The saturation field of a spin-½ Heisenberg strip with three sites, two pentagons and one hexagon per cell

Each cell n ∈ ℤ has spins aₙ, bₙ and cₙ of length ½ (ħ = 1), and

H = H₀ − h Sᶻ_total, with H₀ = Σₙ [aₙ·bₙ + aₙ·bₙ₊₁ − bₙ·cₙ₊₁ − cₙ·aₙ₊₂ − cₙ·cₙ₊₁].

Bracket h_sat, the least h at which the polarized state is a ground state.

Bounds are rounded outwards (lower ones down, upper ones up), but values after ≈ are rounded to the nearest.

The polarized state has ⟨H₀⟩ = 2 × 1/4 − 3 × 1/4 = −0.25 per cell. A magnon (one spin lowered by a step) of momentum k costs an eigenvalue of h + T, where the Hermitian matrix T has

T_aa = −0.5, T_bb = −0.5, T_cc = 2 − cos k, T_ab = 0.5 (1 + e^(ik)), T_ac = −0.5 e^(−2ik), T_bc = −0.5 e^(ik).

With u = cos k, det(h + T) = h³ − uh² + h² + 0.5uh − 2.75h + 2u⁴ + u³ − 1.5u² − 1.5u. This is h(h − 1.5)(h + 1.5) at k = 0 and (h − 0.5)(h² + 2.5h − 2) at k = π. Over all k, the largest root in h occurs at k ≈ 0.216π. Below it a magnon lowers the energy, so h_sat ≥ h₁ ≈ 1.59743.

For each spin let ν = ½ − Sᶻ and β = S⁺. Then, summing the quadratic form over sites, H = const + β†(h + T)β + V, with

V = Σₙ [ν(aₙ)ν(bₙ) + ν(aₙ)ν(bₙ₊₁) − ν(bₙ)ν(cₙ₊₁) − ν(cₙ)ν(aₙ₊₂) − ν(cₙ)ν(cₙ₊₁)].

Magnons attract through ν(bₙ)ν(cₙ₊₁), ν(cₙ)ν(aₙ₊₂) and ν(cₙ)ν(cₙ₊₁), so h₁ might not suffice.

From above, H is the sum of the translates of

K = (1/2) (a₂·b₂ + a₃·b₃) + a₂·b₃ − b₂·c₃ − c₁·a₃ − (1/2) (c₁·c₂ + c₂·c₃) − h[(1/2) (aᶻ₂ + aᶻ₃ + bᶻ₂ + bᶻ₃) + (1/3) (cᶻ₁ + cᶻ₂ + cᶻ₃)],

whose polarized state lies below all its states with 1, 2, 3 and 4 magnons beyond h ≈ 2.590, 1.460, 1.007 and 0.781 respectively (no larger number needs more than the highest of these), so h_sat ≤ 2.590. Adding to K the best terms that cancel between translates gives 1.59744.

So 1.59743 ≤ h_sat ≤ 1.59744, which is within 0.00001 of h₁. The upper bound comes from K with the best terms added, by a separate certificate that is not printed.

With coupling g on bₙ·cₙ₊₁ + cₙ·aₙ₊₂ + cₙ·cₙ₊₁, the cluster a₁…c₃ confirms each h₁ as h_sat to 0.00001:

g | h₁ | reached at
−0.25 | 1.875 | k = 0
−0.5 | 1.7532 | k ≈ 0.116π
−1.5 | 1.4935 | k ≈ 0.234π
−2 | 1.4109 | k ≈ 0.239π
−3 | 1.2764 | k ≈ 0.239π